A Landau-level droplet of seven spin-polarized fermions at L = 33 with Gaussian repulsion: bounds from smaller clusters

Seven spin-polarized fermions in the plane are restricted to one Landau level, with orbitals of angular momentum 0, 1, 2, … and total angular momentum L = 33, which leaves 65 states. A pair of relative angular momentum m (odd) has the energy V_m = (3/4)^m, as for a Gaussian potential in the lowest level. Bound the least interaction energy E.

Bounds are rounded outwards (lower ones down, upper ones up), the certificate's constant down, and the first term of each S(x) up. Gaps come from the printed numbers.

The energy is Σ V_m n_m, where n_m ≥ 0 is the mean number of pairs with that m, so conditions on the n_m bound it from below. The m of the 21 pairs sum to 7/2 times the part of L that isn't in the centre of mass, so Σ m n_m ≤ 7·33/2 = 115.5, a mean m ≤ 11/2. The optimum, on the convex hull of V_m, is n₅ = 15.75 and n₇ = 5.25, with V₅ = 243/1024 and V₇ ≈ 0.1335, so E ≥ 15.75·(243/1024) + 5.25·0.1335 → 4.43.

The guiding-centre structure factor at wave number √x is a mean square. Averaged over directions, that says S(x) = 3.5 exp(x/2) + Σ n_m L_m(x) ≥ 0, with Laguerre's L_m. With the first term rounded up, that optimum has S(0.6) ≈ 4.73 + 15.75·(−0.534) + 5.25·(−0.504) ≈ −6.3. Imposing it at 19 points up to x = 5 gives 6.39, at n₁ ≈ 4.42, n₃ ≈ 4.24, n₇ ≈ 6.37 and n₉ ≈ 5.98 (rounded afterwards). The rounded certificate is V_m ≥ 0.68 − 0.0551 m + 0.318 L_m(0.6) + 0.00106 L_m(3) for m = 1, 3, …, 33, so E ≥ 21·0.68 − 0.0551·115.5 − 0.318·4.73 − 0.00106·15.69 ≥ 6.39.

Clusters give another bound. Let e_k(M) be the least energy of k particles with angular momentum M. Any k of the seven have the same energy per pair as the whole, and a mean internal M ≤ 33(k − 1)/6, so the lower convex hull of e_k over all M ≤ 33 bounds that energy. Only M near the mean are listed, but the hull also takes in the others, bounded by diagonalization or by the hull for k − 1.
k = 3, mean M ≤ 11: for M = 6 to 16, e₃ ≥ 1.3463, 1.3463, 1.178, 0.9, 0.9, 0.8222, 0.6023, 0.6023, 0.578, 0.4027, 0.4027. The hull rests on M = 9 and 12, so E ≥ (21/3)·[(1/3)·0.9 + (2/3)·0.6023] ≥ 4.91.
k = 4, mean M ≤ 33/2: for M = 12 to 21, e₄ ≥ 2.3539, 2.1856, 1.9264, 1.9264, 1.7992, 1.6661, 1.4251, 1.4251, 1.3632, 1.2628. The hull rests on M = 14 and 18, so E ≥ (21/6)·[(3/8)·1.9264 + (5/8)·1.4251] ≥ 5.64.
k = 5, mean M ≤ 22: for M = 17 to 27, e₅ ≥ 3.9294, 3.6185, 3.4762, 3.218, 3.218, 3, 2.86, 2.759, 2.5323, 2.5033, 2.4169. The hull rests on M = 20 and 25, so E ≥ (21/10)·[(3/5)·3.218 + (2/5)·2.5323] ≥ 6.18.
k = 6, mean M ≤ 55/2: for M = 23 to 32, e₆ ≥ 5.6232, 5.3783, 5.1067, 4.9861, 4.7162, 4.7162, 4.5193, 4.2875, 4.1547, 4.083. The hull rests on M = 27 and 33, so E ≥ (21/15)·[(11/12)·4.7162 + (1/12)·3.8578] ≥ 6.50.

From above, the best single configuration, in the orbitals 0, 3, 4, 5, 6, 7, 8, has n₁, n₃, …, n₁₅ ≈ 4.64, 5.21, 2.97, 2.45, 2.45, 1.87, 1.02, 0.39 and, from all its unrounded n_m, E ≤ 7.01. Diagonalization gives 4.04, 5.38, 3.63, 2.62, 2.09, 1.68, 1.02, 0.42 and E ≤ 6.78.
bound | largest matrix | E ≥ | gap/6.78 | time
pairs | 1 | 4.43 | 35% | –
pairs and S(x) | 1 | 6.39 | 5.8% | 7 ms
k = 3 | 21 | 4.91 | 28% | 20 ms
k = 4 | 84 | 5.64 | 17% | 20 ms
k = 5 | 291 | 6.18 | 8.8% | 90 ms
k = 6 | 199 | 6.50 | 4.1% | 40 ms

For L = 30 to 35, the best of these methods, rerun at each L, put E in [7.14, 7.56], [6.91, 7.26], [6.69, 7.03], [6.50, 6.78], [6.33, 6.67], [6.16, 6.39].